Testing the largest local energy for a cosh-type well in two-dimensional hyperbolic space

(a) A particle in two-dimensional hyperbolic space of curvature −1 has H = −∇² + V with V = (1/2) cosh⁴r − 4 sech²r (ħ²/2m = 1), where r is the distance from a fixed point. E₀ is its lowest energy. The ground state has no node, so work among radial states. Here ∇²ψ = ψ″ + ψ′ coth r, with weight sinh r. Put y = sech²r ∈ (0, 1], so that y′ = −2y tanh r, tanh²r = 1 − y and V = 1/(2y²) − 4y. Let φ > 0 have −φ′/φ = W, where W = (2 − 2/y) tanh r. Prove or refute the claim E₀ ≤ sup Hφ/φ.
(b) As in (a), with V = 2 cosh⁴r − 4 sech²r (which becomes 2/y² − 4y) and W = (1 − 3/(2y)) tanh r.

Bounds are rounded outwards (lower ones down, upper ones up). Gaps and percentages come from the rounded numbers as printed.

(a) The local energy is U = Hφ/φ = V + div W − W², where div W = W′ + W coth r. Here
  div W = −6/y + 4 + 2y and W² = 4/y² − 12/y + 12 − 4y
  U = −7/(2y²) + 6/y − 8 + 2y
  y²(−7/2 − U) = 7/2 − 6y + 9y²/2 − 2y³ = (1 − y)[2(y − 5/8)² + 87/32] ≥ 0
so sup U ≤ −7/2 = −3.5. That would bound E₀ if φ were a trial state, but it is not normalizable.

The other half of Barta's inequality, E₀ ≥ inf U, holds for any other W too, and needs no decay. With W = a tanh r, U = 1/(2y²) + a − a² + (a² + a − 4)y, and inf U is largest near a = 2.32. For W = 2 tanh r,
  div W = 2 + 2y and W² = 4 − 4y
  U = 1/(2y²) − 2 + 2y
  y²(U − 1/4) = 1/2 − 9y²/4 + 2y³ = (y − 3/4)²(3/4 + 2y) + 5/64 ≥ 0
so E₀ ≥ 1/4 = 0.25. That exceeds −7/2, so the claim is false.

Upper bound. Take ψ = (1 − y/2)χ with χ = (sech r)^(9/2), so that ψ′/χ = (13y/4 − 9/2) tanh r. Averaging over the normalized χ², ⟨yⁿ⁺¹⟩/⟨yⁿ⟩ = (n + 4)/(n + 5), so ⟨1/y²⟩ = 2, ⟨1/y⟩ = 4/3, ⟨y⟩ = 4/5, ⟨y²⟩ = 2/3 and ⟨y³⟩ = 4/7. Then
  norm = ⟨1 − y + y²/4⟩ = 1 − 4/5 + 1/6 = 11/30
  kinetic = ⟨81/4 − 99y/2 + 637y²/16 − 169y³/16⟩ = 81/4 − 198/5 + 637/24 − 169/28 = 971/840
  potential = ⟨1/(2y²) − 1/(2y) + 1/8 − 4y + 4y² − y³⟩ = 1 − 2/3 + 1/8 − 16/5 + 8/3 − 4/7 = −181/280
and E₀ ≤ (971/840 − 181/280)/(11/30) = 107/77 < 1.39.

So 0.25 ≤ E₀ ≤ 1.39, a gap of 24% of the zero-point energy (4.77). Numerically (uncertified) E₀ ≈ 1.267. On the same scale the lower bound misses it by 21%, and the upper by 2.6%.

(b) Here
  div W = −9/(2y) + 5/2 + y and W² = 9/(4y²) − 21/(4y) + 4 − y
  U = −1/(4y²) + 3/(4y) − 3/2 − 2y
  y²(−31/16 − U) = 1/4 − 3y/4 − 7y²/16 + 2y³ = 2y(y − 1/2)² + (25/16)(y − 2/5)² ≥ 0
so sup U ≤ −31/16 < −1.93. That would bound E₀ if φ were a trial state, but it is not normalizable.

With W = a tanh r, U = 2/y² + a − a² + (a² + a − 4)y, and inf U is largest near a = 3.28. For W = 3 tanh r,
  div W = 3 + 3y and W² = 9 − 9y
  U = 2/y² − 6 + 8y
  y²(U − 7/2) = 2 − 19y²/2 + 8y³ = (y − 4/5)²(29/10 + 8y) + (2/5)(y − 3/5)² ≥ 0
so E₀ ≥ 7/2 = 3.5. That exceeds −31/16, so the claim is false.

Upper bound. The state ψ = (sech r)^a has ⟨yⁿ⁺¹⟩/⟨yⁿ⟩ = (2a + 2n − 1)/(2a + 2n + 1), and kinetic energy 2a²/(2a + 1). So ⟨H⟩ = 2a²/(2a + 1) + 2(2a − 1)/(2a − 5) − 4(2a − 1)/(2a + 1), which has a minimum near a = 4.68, and a = 5 gives E₀ ≤ 50/11 + 18/5 − 36/11 = 268/55 < 4.88.

So 3.50 ≤ E₀ ≤ 4.88, a gap of 21% of the zero-point energy (6.60). Numerically (uncertified) E₀ ≈ 4.604. On the same scale the lower bound misses it by 17%, and the upper by 4.2%.